Bounds from concavity in the extended Hubbard model on a chain with four-rings, hexagons and four sites per cell at n = 1/4

Spin-½ electrons move on an infinite one-dimensional lattice with sites A, B, C and D in each cell. Each cell's bonds, with the far end's cell offset in brackets, are of five types:
  α: A–D, B–C
  β: B–D
  γ: A–C(1)
  δ: C–A(1)
  ζ: D–B(1)
Each site has three bonds.

  H = Σ_bonds [−t T_ij + V n_i n_j] + Σ_sites U d_i,

with T_ij = Σ_σ (c†_iσ c_jσ + h.c.), n_i = n_i↑ + n_i↓ and d_i = n_i↑ n_i↓. Here t = 1, V = 3 and U = 16. There are n = 1/4 electrons per site, or 1 per cell, and e is the ground-state energy per site. What do energy bounds at other values of V prove about w = ⟨∂H/∂V⟩ per site, in any ground state at V = 3?

Bounds on e and w are rounded outwards (lower ones down, upper ones up), and a tiny safety margin can shift even round values. Gaps come from the printed numbers.

Here w = 0.5⟨n_i n_j on α bonds⟩ + 0.25⟨n_i n_j on β bonds⟩ + 0.25⟨n_i n_j on γ bonds⟩ + 0.25⟨n_i n_j on δ bonds⟩ + 0.25⟨n_i n_j on ζ bonds⟩, averaged over equivalent terms. The ground state at V = 3 is a trial state at any other V, so e(V) ≤ e(3) + (V − 3)w. A lower bound at a larger V therefore limits w from below, and one at a smaller V from above.

Lower bounds come from Anderson's argument. In a symmetry-averaged state equivalent terms have equal means, so one cell of H − μ Σ n_i has the same mean as any cluster operator h with the same total coefficient for each type of term. That mean is at least the lowest level of h over all particle numbers, or the sum of these if several clusters share h. The equivalent sites are A ~ C and B ~ D. The coefficients are optimized on the sites A0 D0 B1 C1 (I) and B0 C0 D0 A1 (II), and then on C0 A1 B1 D1 B2 C2 D2 A3, in 4 s a point. Sites are named by position, so B1 is site B of cell 1. Upper bounds are from matrix-product states of bond dimension up to 56. The gap between the two is given relative to the energy that the upper bound gains over uncorrelated sites, filled at random so as to minimize just the on-site terms.

At V = 3, with sites numbered from 1 as listed, the coefficients on four sites, at μ = −0.87, round to
  h on I = −1.5(T_12 + T_34)/2 − T_14 − T_23 + 10.67(d_1 + d_4)/2 + 10.67(d_2 + d_3)/2 + 3.01(n_1 n_2 + n_3 n_4)/2 + 3 n_1 n_4 + 3 n_2 n_3 + 0.46(n_1 + n_4)/2 + 0.46(n_2 + n_3)/2.
  h on II = −0.5 T_12 − T_13 − T_24 + 10.67 d_2 + 10.66 d_4 + 10.67 d_1 + 10.66 d_3 + 2.99 n_1 n_2 + 3 n_1 n_3 + 3 n_2 n_4 + 0.89 n_2 + 0.39 n_4 + 0.89 n_1 + 0.39 n_3.
With 0, 1, 2, … electrons the lowest levels are about 0.00, −1.520, −1.511, 2.20, 7.51, 17.00, 28.10, 42.89, 59.22 on I; 0.00, −0.610, −0.604, 3.50, 10.34, 24.53, 39.01, 59.56, 83.74 on II. The proved minima give e ≥ [−1.5201 − 0.6101 − 0.87]/4 ≥ −0.751.

At V = 6, the coefficients on four sites, at μ = −0.55, round to
  h on I = −1.53(T_12 + T_34)/2 − T_14 − T_23 + 10.66(d_1 + d_4)/2 + 10.66(d_2 + d_3)/2 + 5.98(n_1 n_2 + n_3 n_4)/2 + 6 n_1 n_4 + 6 n_2 n_3 − 0.02(n_1 + n_4)/2 − 0.02(n_2 + n_3)/2.
  h on II = −0.47 T_12 − T_13 − T_24 + 10.67 d_2 + 10.67 d_4 + 10.67 d_1 + 10.67 d_3 + 6.02 n_1 n_2 + 6 n_1 n_3 + 6 n_2 n_4 + 0.8 n_2 + 0.32 n_4 + 0.8 n_1 + 0.32 n_3.
The levels are about 0.00, −1.775, −1.45, 3.77, 9.77, 27.06, 45.13, 68.09, 93.16 on I; 0.00, −0.675, −0.675, 6.19, 16.33, 33.61, 53.77, 83.18, 119.24 on II. The proved minima give e ≥ [−1.7751 − 0.6754 − 0.55]/4 ≥ −0.751.

The table's other lower bounds, including all those on 8 sites, come from separate certificates that are not shown. Unless stated otherwise, what follows uses the better lower bound in each row.
V | lower bound, 4 sites | lower bound, 8 sites | upper bound | uncorrelated sites | gap
0 | −0.751 | −0.683 | – | – | –
0.75 | −0.751 | −0.656 | – | – | –
1.5 | −0.751 | −0.633 | −0.537 | 0.141 | 14%
2.25 | −0.751 | −0.613 | – | – | –
3 | −0.751 | −0.597 | −0.503 | 0.281 | 12%
4.5 | −0.751 | −0.571 | – | – | –
6 | −0.751 | −0.553 | −0.464 | 0.563 | 8.7%
9 | −0.751 | −0.528 | – | – | –
12 | −0.751 | −0.513 | – | – | –

The chords from V = 3 are:
  to 0: w ≤ (−0.503 + 0.683)/3 ≤ 0.060
  to 0.75: w ≤ (−0.503 + 0.656)/2.25 ≤ 0.068
  to 1.5: w ≤ (−0.503 + 0.633)/1.5 ≤ 0.087
  to 2.25: w ≤ (−0.503 + 0.613)/0.75 ≤ 0.147
  to 4.5: w ≥ (−0.571 + 0.503)/1.5 ≥ −0.046
  to 6: w ≥ (−0.553 + 0.503)/3 ≥ −0.017
  to 9: w ≥ (−0.528 + 0.503)/6 ≥ −0.005
  to 12: w ≥ (−0.513 + 0.503)/9 ≥ −0.002
So −0.002 ≤ w ≤ 0.060, from V = 12 and 0. The trial state has 0.018 (uncertified). With four sites the range is −0.028 to 0.083. The short chord to 4.5 is not the best, and over so small a step the gap 0.094 amounts to 0.063 in w.

At V = 1.5 the best chords go to 12 and 0: w ≥ (−0.513 + 0.537)/10.5 ≥ 0.002 and w ≤ (−0.537 + 0.683)/1.5 ≤ 0.098, against 0.028 in the trial state.
At V = 6 the best chords go to 12 and 0: w ≥ (−0.513 + 0.464)/6 ≥ −0.009 and w ≤ (−0.464 + 0.683)/6 ≤ 0.037, against 0.009 in the trial state.
These two ranges overlap, so they do not prove that w changes at all. Concavity also fills in the table: e(3.75) is at least the average of −0.597 and −0.571, so at least −0.584, and at most −0.503 + 0.75 × (0.060) ≤ −0.458.